One qubit and two modes with anisotropic coupling

With Pauli matrices X, Y, Z and untruncated oscillators a and b, in units of a's quantum,
H = a†a + 1.5b†b + [(0.4X − 0.2iY)a† + h.c.] + [(0.5X + 0.25iY)b† + h.c.].
Bound the ground energy E from below, by sums of squares and by constraints on the ground state's moments.

Bounds are rounded outwards (lower ones down, upper ones up). Gaps and percentages come from the printed numbers, unless stated otherwise.

H is real and commutes with Z(−1)^(a†a + b†b). A Ritz state with up to 8 quanta gives E ≤ −0.38221472, which is S ≈ 0.382 below the uncoupled level at 0. Dropping the squares A†A with A = 0.4X − 0.2iY + a and 1.5A†A with A = (1/3)X + (1/6)iY + b leaves −49/120 + (1/150)Z, so E ≥ −0.4150, a gap of 0.086 S.

Any other squares A†A may be dropped too, if what remains acts on the qubit alone. Letting A combine a, a†, b, b† and qubit operators of the same symmetry gives −0.4086, closing 20% of that gap. Further terms in A, the best pair first:
Zb and Zb†: −0.3848, 92% closed (in their place, the pair with Za would reach about −0.3860).
Za and Za†: −0.38313, 97% closed.

Allowing every A that is linear in the oscillators is the same as minimizing ⟨H⟩ over moments of degree 2 with all ⟨A†A⟩ ≥ 0, and gives −0.38313. An eigenstate also has ⟨[H, O]⟩ = 0, which that optimum violates. Of the most violated cases, these four gain most, with shares from unrounded bounds:
[H, Xb] = −0.5 + 0.25Z − 1.5Xb + 0.4(Zab − Za†b) − 0.5(Zb² − Zb†b) has the mean 0.0088. Imposed alone, it closes 3.5% of what is left.
[H, Xa] = −0.4 − 0.2Z − Xa + 0.4(Za² − Za†a) − 0.5(Zab − Zb†a) has the mean 0.0059. Imposed alone, it closes 3.0% of what is left.
[H, iYa] = −0.2 − 0.4Z − iYa − 0.8(Za² + Za†a) − Zab − Zb†a has the mean 0.0043. Imposed alone, it closes under 1% of what is left.
[H, iYb] = 0.25 − 0.5Z − 1.5iYb − 0.8(Zab + Za†b) − Zb² − Zb†b has the mean −0.0019. Imposed alone, it closes under 1% of what is left.
A ground state has ⟨O†[H, O]⟩ ≥ 0 as well, since O cannot lower its energy. The cases that limit the fourth moments are
O = a²: ⟨0.8Xa†²a − 0.4iYa†²a + 2a†²a²⟩ ≤ 0.
O = ab: ⟨0.5Xa†b†a + 0.25iYa†b†a + 0.4Xa†b†b − 0.2iYa†b†b + 2.5a†b†ab⟩ ≤ 0.
O = b²: ⟨Xb†²b + 0.5iYb†²b + 3b†²b²⟩ ≤ 0.

In the table O runs over the products whose commutator fits the degree, and ⟨Oᵢ†[H, Oⱼ]⟩ is a positive matrix.
constraints | moments | lower bound | gap/S | time
degree 2: squares | 17 | −0.38313 | 0.0024 | 8 ms
and [H, O] | 17 | −0.38300 | 0.0021 | 9 ms
and O†[H, O] | 17 | −0.38300 | 0.0021 | 20 ms
degree 4: squares alone | 75 | −0.38313 | 0.0024 | 30 ms
and O†[H, O] for O = a², ab, b² | 75 | −0.3822194 | 1.2e-5 | 20 ms
and [H, O] | 75 | −0.3822182 | 9.1e-6 | 30 ms
and O†[H, O] | 75 | −0.38221473* | 2.6e-8 | 50 ms
*Proved, but the solver was too inaccurate to tell whether these constraints give more.
Squares of degree 4 alone gain nothing, as their quartic terms cannot cancel. The solver's residuals are bounded with the ground state's ‖aᵏψ‖ ≤ 0.6ᵏ and ‖bᵏψ‖ ≤ 0.5ᵏ, which follow from taking those powers for O. Maximizing ⟨H⟩ under the last row's constraints gives E ≤ −0.3803 with no trial state.

With ⟨H⟩ held below the Ritz bound, the sixth row encloses these moments of the equal mixture of ground states:
moment | first row's optimum (uncertified) | proved
⟨Xa⟩ | −0.286 | [−0.2502, −0.2497]
⟨iYa⟩ | 0.043 | [0.1123, 0.1132]
⟨Xb⟩ | −0.385 | [−0.4095, −0.4091]
⟨iYb⟩ | 0.258 | [0.3080, 0.3087]
⟨a²⟩ | 0.123 | [0.1225, 0.1226]
⟨a†a⟩ | 0.098 | [0.0677, 0.0681]
⟨b†b⟩ | 0.163 | [0.1787, 0.1790]